Zero-point energy of ¹⁴N³²S⁻ from local energies

The ³Σ⁻ state of ¹⁴N³²S⁻, not rotating and with electron spin ignored, is modelled in cm⁻¹ on the whole line by

H = −6.249 d²/dx² + V, V = 34550y² − 300y³ + 4200y⁴, y = 1 − e⁻ˣ < 1.

Here x = 1.9(r − 1.59) for a bond length r in Å, and the reduced mass 9.738 u gives the kinetic coefficient K = 6.249. V was fitted to B3LYP/def2-TZVPPD energies from 1.38 to 1.96 Å (rms error 6 cm⁻¹ about its unrounded minimum) and made to keep a single well outside that range; the rounded numbers define H.

Enclose the lowest eigenvalue E₀, and test the spectroscopic formulas for ¹⁴N³²S⁻ against it. All claims are about this model, not about experiment.

Bounds, including any figure marked "at least", are rounded outwards (lower ones down, upper ones up). Slacks and percentages come from the printed numbers.

Expanding, V = 34550(x² − 1.009x³ + 0.7179x⁴ + …). Perturbation theory then gives levels Y₀₀ + ωₑ(v + ½) − ωₑxₑ(v + ½)², with ωₑ = 2√(6.249·34550) = 929.30716, ωₑxₑ = 5.19180 and Dunham's constant Y₀₀ = 0.29155.

A Morse curve D(y − η)² has levels (2v + 1)√(KD)(1 − η) − K(v + ½)². With D = 34600 and η = 3×10⁻⁵, V minus that curve is about −3.114×10⁻⁵ + 2.076y − 50y² − 300y³ + 4200y⁴, which is at least −0.19 (lowest at y = −0.066). So

E₀ ≥ √(6.249·34600)·0.99997 − 6.249/4 − 0.19 ≥ 463.22.

For A = d/dx + W(y), H = K A†A + U with U = V − KW² + K(1 − y)dW/dy, so E₀ ≥ min U. A linear W repeats the Morse comparison. A term wy² in W would cancel the −300y³ at w ≈ −0.323, and keeps U bounded below for |w| < √(4200/6.249) = 25.9. Take

W = −0.5043 + 74.42y − 0.32y²,
U ≈ 463.461 + 7.499×10⁻⁵ y − 57.08y² − 2.368y³ + 4199y⁴.

U has minima 463.269 at y = −0.082 and 463.266 at y = 0.083, so E₀ ≥ 463.26. That removes 9.5% of the Morse bound's slack. It is still 0.38 under the best upper bound below, 463.642881. In an uncertified grid solution the discarded K⟨A†A⟩ accounts for 0.00085 cm⁻¹, and the rest is the mean of U above the bound.

From above, take φ = exp(−73.99x − 74.5e⁻ˣ). Integrating by parts, 149⟨yⁿ⁺¹⟩ = (1.02 − n)⟨yⁿ⟩ + n⟨yⁿ⁻¹⟩, so ⟨y⟩ = 0.006846, ⟨y²⟩ = 0.00671232827, ⟨y³⟩ = 4.7740×10⁻⁵ and ⟨y⁴⟩ = 0.000134513. The kinetic energy is 6.249·73.99/2, and

E₀ ≤ ⟨H⟩ ≈ 231.181755 + 231.910942 − 0.014322 + 0.564955, at most 463.64334.

The local energy Hφ/φ ≈ 463.93 + 9.311y − 133.5y² − 300y³ + 4200y⁴ has variance σ² = 1.5583. Also V ≥ 34700y² − 3, which puts E₁ above 1379. Temple's inequality, E₀ ≥ ⟨H⟩ − σ²/(E₁ − ⟨H⟩), then lowers ⟨H⟩ by 1.5583/(1379 − 463.64334) ≈ 0.001702, to E₀ ≥ 463.64162.

Now multiply φ by a polynomial F(y). Any positive ψ gives Barta's bound E₀ ≥ min Hψ/ψ, which is the factorization with W = −ψ′/ψ; a linear program chooses F for it. Temple's bound uses the F of lowest energy (Ritz's). Each slack is the distance below 463.642881, relative to the anharmonic shift |E₀ − ωₑ/2| = 1.01.

degree ≤ | Barta | slack | Temple | slack | Ritz (upper) | time
0 | 462.2 | 143% | 463.64162 | 0.12% | 463.64334 | 100 ms
2 | 463.20 | 44% | 463.6418 | 0.11% | 463.64321 | 300 ms
4 | 463.28 | 36% | 463.642858 | 0.0023% | 463.642886 | 400 ms
6 | 463.630 | 1.3% | 463.642880 | 9.9×10⁻⁵% | 463.642881 | 600 ms
8 | 463.64215 | 0.072% | 463.642880 | 9.9×10⁻⁵% | 463.642881 | 1.2 s

Barta's certificate for degree ≤ 4 is F = 1 − 0.0053y + 0.04y² + 0.15y³ + 0.04y⁴. Its local energy dips to 463.288 at y = −0.080 and 463.288 at y = 0.074, while φ has an rms width of 0.082 in y. Sturm's theorem shows that neither F nor (H − 463.28)(Fφ)/φ has a root with y ≤ 1.

Barta's bound passes Temple's for φ alone at degree 8. For ¹⁴N³²S⁻ the best enclosure is 463.642880 ≤ E₀ ≤ 463.642881 cm⁻¹. Hence ωₑ/2 = 464.65 is too high by at least 1.0, ωₑ/2 − ωₑxₑ/4 = 463.356 is too low by at least 0.28 and ωₑ/2 − ωₑxₑ/4 + Y₀₀ = 463.64718 is too high by at least 0.0042.

Gaps and ratios use the printed bounds unless stated. Intermediate decimals and uncertified values are each rounded from full precision. The final lower bound is the table's at degree 6, and the worked certificates are lower rungs.